Two-dimensional C⁴⁺: a moment bootstrap for the energy, and which identities to add

Electrons 1 and 2 move in the xy plane around a fixed nucleus of charge 6. Their distances from it are a and b, and from each other u, and ∇ acts on the coordinates of both. E is the ground-state energy. In units of 1/6 bohr and 36 hartree
  H = −∇²/2 + V, with V = −1/a − 1/b + 1/(6u).
A large variational calculation gives E ≈ −3.62468 (computed), and the continuum starts at −2. The task is to prove a lower bound without a basis set.

The configurations are |a − b| ≤ u ≤ a + b. The cosines of the triangle's angles at 1, 2 and the nucleus are c₁ = (a² + u² − b²)/(2au), c₂ = (b² + u² − a²)/(2bu) and c = (a² + b² − u²)/(2ab). The lowest state is unique and has no nodes, so it is a function of a, b and u that is symmetric in a and b. With Δ = ∇²,
  |∇a|² = 1, |∇b|² = 1, |∇u|² = 2, ∇a·∇b = 0, ∇a·∇u = c₁, ∇b·∇u = c₂, Δa = 1/a, Δb = 1/b, Δu = 2/u.

Let ψ be the lowest state, ⟨X⟩ the mean of X with weight |ψ|², and g = ∇ ln ψ. For any function f, ⟨f(H − E)⟩ = 0, which after integrating by parts reads
  ⟨f|g|²/2 + f(V − E) − Δf/4⟩ = 0.
For any vector field Y, integrating by parts gives
  ⟨Y·g + div Y/2⟩ = 0,
where div(h∇v) = ∇h·∇v + hΔv. Here Y and ∇f must stay bounded near the charges, have no jumps, and grow at most like a power, so that no boundary term is left. The bootstrap keeps a few of these identities, forgets that they come from a wave function, and allows any probability distribution of the configuration and of g that satisfies them. The bound is the lowest energy of any allowed distribution. An identity that this distribution already satisfies can't improve it alone. One that it violates may not either, if other distributions tie with it. To prove a bound, add the identities with multipliers, so that f and Y become sums, and κ multiplies the virial theorem, ⟨|g|²/2 − V′/2⟩ = 0, where V′ is the derivative of V with respect to a dilation, which multiplies each term by its degree in length. Completing the square in g gives
  ⟨f(V − E) − κV′/2 − Δf/4 + div Y/2 − |Y|²/(2(f + κ))⟩ ≤ 0, provided that f ≥ 0 and f + κ ≥ 0.
So if the function in these brackets is nowhere negative with E₀ in place of E, then (E − E₀)⟨f⟩ ≥ 0, and E ≥ E₀. “Proved” means that this was verified rigorously for all configurations by Bernstein subdivision. Proved bounds are rounded down, and the gaps and their percentages come from the bounds and E as printed. Limits are for ε → 0⁺, and a vanishing probability can still add to a mean that is large there. The distributions are rounded, so they meet even the kept identities only to within about 3% of their terms.

Each round scans a list of 25 simple identities for single additions, taking each f with its matching Y. It also looks for groups, by adding all the identities up to some degree and, if they gain, dropping the least useful in turn. It sets aside additions that gain too little, are numerically doubtful, or would bring more than 8 new identities or 20 in all. Of the rest it keeps the one with the largest estimate of ln(old gap/new gap)/(n + 1), even if another has a better bound. Here n is the number of identities added, and the gap is to the computed E. Any other additions shown are picked afterwards, and only if their bounds are worse and don't nearly tie. The tests on the distributions also come afterwards, and play no part in the choice.

Start with (1) and (2):
  (1) f = 1: ⟨|g|²⟩/2 − ⟨1/a⟩ − ⟨1/b⟩ + ⟨1/u⟩/6 − E = 0.
  (2) Y = ∇a + ∇b: ⟨∇a·g⟩ + ⟨∇b·g⟩ + ⟨1/a⟩/2 + ⟨1/b⟩/2 = 0.
With f = 1 and Y = 2∇a + 2∇b, E ≥ −4 is proved, which leaves a gap of 0.38 to the computed E.
The allowed distribution with the lowest energy is about this one (computed), which no wave function has:
  probability 1 at a = 1/ε + 0.5, b = 0.5, u = 1/ε (electron 1 far away, in line on the same side of the nucleus), with g = −2∇a − 2∇b
  probability 6ε at a = 0.5 + ε, b = ε, u = 0.5 (electron 2 at the nucleus, in line on the same side of the nucleus), with g = −2∇a − 2∇b

Round 1. Some of the candidate identities, tested on this distribution with E = −4:
  (3) f = a + b: ⟨(a + b)|g|²⟩/2 − ⟨1/a⟩/4 − ⟨1/b⟩/4 − 2 − ⟨a/b⟩ + ⟨a/u⟩/6 − ⟨b/a⟩ + ⟨b/u⟩/6 − E⟨a + b⟩ = 0.
    Here the left side tends to +∞.
  (4) Y = a∇b + b∇a: ⟨b∇a·g⟩ + ⟨a∇b·g⟩ + ⟨a/b⟩/2 + ⟨b/a⟩/2 = 0.
    Here the left side tends to −∞.
  (5) Y = a∇a + b∇b: ⟨a∇a·g⟩ + ⟨b∇b·g⟩ + 2 = 0.
    Here the left side tends to −∞.
  (6) The virial theorem, from ⟨[H, G]⟩ = 0 for the generator G of dilations: ⟨|g|²⟩/2 − ⟨1/a⟩/2 − ⟨1/b⟩/2 + ⟨1/u⟩/12 = 0.
    Here the left side is 4.00 + 0 − 4.00 + 0 ≈ 0.00.
  (7) Y = ∇u: ⟨∇u·g⟩ + ⟨1/u⟩ = 0.
    Here the left side is 0 + 0 ≈ 0.00.
  (8) f = u: ⟨u|g|²⟩/2 − ⟨1/u⟩/2 + 1/6 − ⟨u/a⟩ − ⟨u/b⟩ − E⟨u⟩ = 0.
    Here the left side tends to +∞.
  (9) Y = u∇a + u∇b: ⟨u∇a·g⟩ + ⟨u∇b·g⟩ + ⟨c₁ + c₂⟩/2 + ⟨u/a⟩/2 + ⟨u/b⟩/2 = 0.
    Here the left side tends to −∞.
  (10) Y = u∇u: ⟨u∇u·g⟩ + 2 = 0.
    Here the left side is 0 + 2.00 ≈ 2.00.
Adding identities to those kept so far would give (computed):
  (3), (4) and (5): E ≥ −3.83
  (6): no gain (meaning under about 1% of what is left to gain)
  (7): no gain
  (3), (4), (8), (9) and (10): E ≥ −3.71
Keep (3), (4), (8), (9) and (10). Leaving one of them out would give, for example (computed):
  (3), (8), (9) and (10) alone: no gain
  (3), (4), (8) and (9) alone: E ≥ −3.75
With f = 1 + 0.063a + 0.063b + 0.22u and Y = (2.034 + 0.24b + 0.33u)∇a + (2.034 + 0.24a + 0.33u)∇b + 0.08u∇u, E ≥ −3.708 is proved, which leaves a gap of 0.083.

Round 2. Some of the candidate identities:
  (11) Y = a∇u + b∇u: ⟨(a + b)∇u·g⟩ + ⟨c₁ + c₂⟩/2 + ⟨a/u⟩ + ⟨b/u⟩ = 0.
  (12) f = a² + b²: ⟨(a² + b²)|g|²⟩/2 − 2 − ⟨a²/b⟩ + ⟨a²/u⟩/6 − ⟨a⟩ − ⟨b²/a⟩ + ⟨b²/u⟩/6 − ⟨b⟩ − E⟨a² + b²⟩ = 0.
  (13) Y = a²∇b + b²∇a: ⟨b²∇a·g⟩ + ⟨a²∇b·g⟩ + ⟨a²/b⟩/2 + ⟨b²/a⟩/2 = 0.
  (14) Y = a²∇a + b²∇b: ⟨a²∇a·g⟩ + ⟨b²∇b·g⟩ + 3⟨a⟩/2 + 3⟨b⟩/2 = 0.
Adding identities to those kept so far would give (computed):
  (6): E ≥ −3.701
  (5), (6), (11), (12) and (13): E ≥ −3.679
  (5): E ≥ −3.703
  (12), (13) and (14): E ≥ −3.698
  (7): E ≥ −3.705
Keep (5), (6), (11), (12) and (13). Leaving one of them out would give, for example (computed):
  (5), (11), (12) and (13) alone: E ≥ −3.696
  (5), (6), (12) and (13) alone: E ≥ −3.680
With f = 1 + 1.47a + 1.47b + 0.475u + 0.03a² + 0.03b², Y = (3.658 + 2.7a + 3.2b + 0.66u + 0.07b²)∇a + (3.658 + 3.2a + 2.7b + 0.66u + 0.07a²)∇b + (−0.05a − 0.05b + 0.18u)∇u and κ = 0.9, E ≥ −3.681 is proved, which leaves a gap of 0.056.
The allowed distribution with the lowest energy is about this one (computed), which no wave function has:
  probability 0.5 at a = 0.52, b = 0.52, u = 1.04 (in line on opposite sides of the nucleus), with g = −1.89∇a − 1.89∇b − 0.034∇u
  probability 0.38 at a = 0.447, b = 0.088, u = 0.359 (in line on the same side of the nucleus), with g = −1.88∇a − 1.95∇b − 0.013∇u
  probability 0.12 at a = 1.74, b = 0.96, u = 0.78 (in line on the same side of the nucleus), with g = −1.89∇a − 1.97∇b − 0.00085∇u
  probability 0.42ε at a = 1.8 + ε, b = ε, u = 1.8 (electron 2 at the nucleus, in line on the same side of the nucleus), with g = −1.77∇a − 1.97∇b − 0.043∇u
  probability 0.19ε² at a = ε + ε², b = ε, u = ε² (both at the nucleus, in line on the same side of the nucleus), with g = −1.93∇a − 1.93∇b

Round 3. Some of the candidate identities, tested on this distribution with E = −3.681:
  (15) f = u²: ⟨u²|g|²⟩/2 − 2 − ⟨u²/a⟩ − ⟨u²/b⟩ + ⟨u⟩/6 − E⟨u²⟩ = 0.
    Here the left side is 2.45 − 2.00 − 1.19 − 3.03 + 0.13 + 2.44 ≈ −1.20.
  (16) Y = u²∇a + u²∇b: ⟨u²∇a·g⟩ + ⟨u²∇b·g⟩ + ⟨u²/a⟩/2 + ⟨u²/b⟩/2 + ⟨u(c₁ + c₂)⟩ = 0.
    Here the left side is −1.27 − 1.28 + 0.60 + 1.52 + 1.04 ≈ 0.61.
  (17) Y = u²∇u: ⟨u²∇u·g⟩ + 3⟨u⟩ = 0.
    Here the left side is −2.07 + 2.25 ≈ 0.18.
  (18) f = au + bu: ⟨(au + bu)|g|²⟩/2 − ⟨c₁ + c₂⟩/2 − ⟨a/u⟩/2 − ⟨u/a⟩/4 − ⟨b/u⟩/2 − ⟨u/b⟩/4 + ⟨a⟩/6 − ⟨au/b⟩ − ⟨bu/a⟩ + ⟨b⟩/6 − 2⟨u⟩ − E⟨au + bu⟩ = 0.
    Here the left side is 3.21 − 0.50 − 0.50 − 0.34 − 0.25 − 0.85 + 0.11 − 2.74 − 0.60 + 0.07 − 1.50 + 3.19 ≈ −0.70.
  (19) Y = au∇u + bu∇u: ⟨(au + bu)∇u·g⟩ + 2⟨a⟩ + 2⟨b⟩ + ⟨u(c₁ + c₂)⟩/2 = 0.
    Here the left side is −2.06 + 1.28 + 0.82 + 0.52 ≈ 0.56.
  (14) as above.
    Here the left side is −1.09 − 0.48 + 0.96 + 0.61 ≈ 0.00.
  (20) Y = au∇a + bu∇b: ⟨au∇a·g⟩ + ⟨bu∇b·g⟩ + 2⟨u⟩ + ⟨ac₁⟩/2 + ⟨bc₂⟩/2 = 0.
    Here the left side is −0.94 − 0.72 + 1.50 + 0.32 + 0.06 ≈ 0.22.
  (7) as above.
    Here the left side is −1.90 + 1.88 ≈ −0.02.
Adding identities to those kept so far would give (computed):
  (14): no gain
  (15), (16), (17), (18), (19) and (20): E ≥ −3.642
  (15) and (16): E ≥ −3.675
  (17): E ≥ −3.678
  (7): no gain
Keep (15), (16), (17), (18), (19) and (20). Leaving one of them out would give, for example (computed):
  (15), (16), (17), (18) and (19) alone: E ≥ −3.654
  (15), (16), (17), (18) and (20) alone: E ≥ −3.659
With f = 1 + 9.73a + 9.73b + 1.327u + 0.813a² + 1.23au + 0.813b² + 1.23bu − 1.595u², Y = (12.865 + 19a + 20.1b + 2.63u + 3au + 3.1b² − 2.2u²)∇a + (12.865 + 20.1a + 19b + 2.63u + 3.1a² + 3bu − 2.2u²)∇b + (−0.9a − 0.9b − 0.145u + au + bu − 1.02u²)∇u and κ = 6, E ≥ −3.6429 is proved, which leaves a gap of 0.018.
One more round was tried, but did not end in a better proved bound.

With 18 identities, the gap is 4.9% of the first one, and 1.1% of the binding energy.